An off-centre donor in a parabolic well and a perpendicular magnetic field

The confinement has ω_z = 4, and B = 1 lies along z. In effective atomic units and without spin, H = ½(p + A)² + 8(z − 2)² − 1/r, with A = (−½y, ½x, 0). Enclose E, the lowest level with L_z = m = −1, in the 3D continuum.

Bounds, including intermediate ones, are rounded outwards (lower ones down, upper ones up), and each ε up to which W ≥ 0 is proved is rounded down. Gaps and percentages come from the printed numbers.

In this sector H = H₀ − 1/r with H₀ = ½p² + 0.125ρ² + 8z² − 32z + 31.5, where ρ² = x² + y². Its transverse frequency is 0.5. Its spectrum in the sector starts at E₀ = 2·0.5 + 0.5·4 − 0.5 = 2.5.

Dropping the harmonic terms leaves the Coulomb level n = 2, so E ≥ −1/8 − 0.5. By the diamagnetic inequality, 0.25(p + A)² − 1/r ≥ −0.5/0.5. The rest of H is at least 1.6642, so E ≥ 0.6642. The tangent 0.125ρ² ≥ 0.433 − 0.375/ρ² turns |m| = 1 into 0.5 and n into 1.5, so dropping the well in z, E ≥ −0.2893. Giving 0.13p² to the attraction puts its level n = 2 at −0.125/0.26. Then H₀ − 0.13p² starts at 3·√0.74 − 0.5 ≥ 2.0806. Together, E ≥ 1.5998. From above, the trial function r e^(−λr) with nℓ = 2p has ⟨H⟩ = 0.5λ² − 0.5λ + 31.5 + 12.75/λ², and λ = 2.4 gives E ≤ 35.3936.

To prove E ≥ ε, show that H − ε has no negative eigenvalue. For a share t of the kinetic energy, write H − ε = [t(p² + λ²)/2 − 1/r] + W. The bracket is diagonal in the Sturmians, which are Coulomb functions with the common exponent λ and ⟨1/r⟩ = 1. Its entries are tλn − 1, with n = radial nodes + ℓ + 1, so only the first few are negative. If W ≥ 0, then W ≥ WP(PWP)⁻¹PW for any projector P (Aronszajn), and with P on a few Sturmians that leaves a finite matrix. For one function φ, with w = ⟨s, Wφ⟩ on each Sturmian s, the determinant changes sign, so that one negative eigenvalue is lifted, if ⟨φ, Wφ⟩ + Σw²/(tλn − 1) < 0. Sturmians left out of a table have w = 0.

Take t = 0.18, λ = 2.2 and ε = 1.78. Then H₀ − 0.09p² starts at 3·√0.82 − 0.5 ≥ 2.2166. That is at least ε + tλ²/2 = 2.2156, so W ≥ 0. For the single Sturmian φ with nℓ = 2p,
  Wφ = [3.608/r + 27.3 + 0.125ρ² + 8z² − 32z]φ.
The table has each operator's element between s and φ at λ = 1. By scaling, w is their sum with the weights 27.3/2.2 ≈ 12.409, 0.125/2.2³ ≈ 0.011739, 8/2.2³ ≈ 0.75131 and −32/2.2² ≈ −6.6116, plus 3.608 for s = φ.
s (nℓ) | overlap | ρ² | z² | z | w | tλn − 1 | w²/(tλn − 1)
2p | 2 | 12 | 3 | 0 | 30.82 | −0.208 | −4567
3p | −1 | −18 | −9/2 | 0 | −16.00 | 0.188 | 1362
3d | 0 | 0 | 0 | 3 | −19.83 | 0.188 | 2092
4p | 0 | 18√10/5 | 9√10/10 | 0 | 2.272 | 0.584 | 8.839
4d | 0 | 0 | 0 | −√6/2 | 8.098 | 0.584 | 112.3
4f | 0 | −8√15/5 | 8√15/5 | 0 | 4.583 | 0.584 | 35.97
5p | 0 | −6√5/5 | −3√5/10 | 0 | −0.5355 | 0.98 | 0.29
5f | 0 | 2√30/5 | −2√30/5 | 0 | −1.620 | 0.98 | 2.678
The last column and ⟨φ, Wφ⟩ = 30.82 add up to −920 < 0. That lifts the bracket's only negative entry, so E ≥ 1.78.

Now P takes all Sturmians with n ≤ N. The upper bound is Rayleigh–Ritz's in the same shells, with its own λ, and both are checked in interval arithmetic.
N | functions | λ | t | lower | upper | gap/binding | seconds, given λ
2 | 1 | 2.1 | 0.19 | 1.7 | 36 | 92 | 0.01
3 | 3 | 2.3 | 0.133 | 1.9 | 14 | 32 | 0.01
4 | 6 | 2.5 | 0.098 | 2.04 | 6.2 | 11 | 0.01
6 | 15 | 2.5 | 0.086 | 2.09 | 3.3 | 3.2 | 0.01
8 | 28 | 3 | 0.0641 | 2.113 | 2.57 | 1.2 | 0.02
11 | 55 | 3 | 0.0628 | 2.121 | 2.225 | 0.28 | 0.03
15 | 105 | 3 | 0.06234 | 2.1244 | 2.137 | 0.034 | 0.07
21 | 210 | 4 | 0.03939 | 2.12520 | 2.12573 | 0.0014 | 0.3
29 | 406 | 8 | 0.01118 | 2.125234 | 2.1253256 | 2.4e-4 | 0.9
37 | 666 | 8 | 0.01118 | 2.12532185 | 2.12532280 | 2.5e-6 | 3
The binding energy obeys 0.37467720 ≤ E₀ − E ≤ 0.37467815, and relative gaps use its lower end. The earlier lower bounds fall short of the best upper one by 734% (free atom), 390% (diamagnetic inequality), 644% (tangent), 140% (shared kinetic energy) and 92% (one-function projection). For a host like GaAs (mass 0.067, permittivity 12.5) the energy unit is 11.7 meV, so this level lies about 4.38 meV below E₀ at 6.75 T.

Keeping only the lowest angular momenta, at N = 21 and the same λ, with t searched afresh:
max ℓ | its weight in ψ at N = 37 (uncertified) | lower | upper
1 | 0.1652 | 1.6 | 36
2 | 0.3733 | 1.8 | 13
3 | 0.2852 | 1.99 | 4.8
4 | 0.0894 | 2.062 | 2.95
5 | 0.0315 | 2.100 | 2.51

At N = 21 and λ = 4, a small t leaves more Sturmians with tλn < 1, and a large t makes W ≥ 0 fail sooner:
t | 1/(tλ) | W ≥ 0 is proved up to ε = | lower
0.004 | 62.5 | 2.4619 | none found
0.01 | 25.0 | 2.4049 | none found
0.02 | 12.5 | 2.3098 | 2.030
0.03939 | 6.35 | 2.1252 | 2.12520
0.078 | 3.21 | 1.7566 | 1.756

The best Ritz function's moments (uncertified), with the first trial's in brackets, are ⟨1/r⟩ ≈ 0.378 (1.20), ⟨ρ²⟩ ≈ 3.70 (1.04), ⟨z²⟩ ≈ 4.10 (0.260) and ⟨z⟩ ≈ 1.99 (0).

Other levels, bounded the same way:
sector | level | lower | upper | level − E ≥ | ≤
m = 0 | 1 | 2.06738 | 2.06741 | −0.05795 | −0.05791
m = −2 | 1 | 2.16629 | 2.16634 | 0.04096 | 0.04102
m = −3 | 1 | 2.19688 | 2.19694 | 0.07155 | 0.07162

Varying a factor on the confining frequencies:
factor | E₀ | binding at least | at most
0.3 | 1.1 | 0.38684 | 0.38687
0.7 | 1.9 | 0.37654 | 0.37655
1 | 2.5 | 0.37467 | 0.37468
1.4 | 3.3 | 0.37346 | 0.37364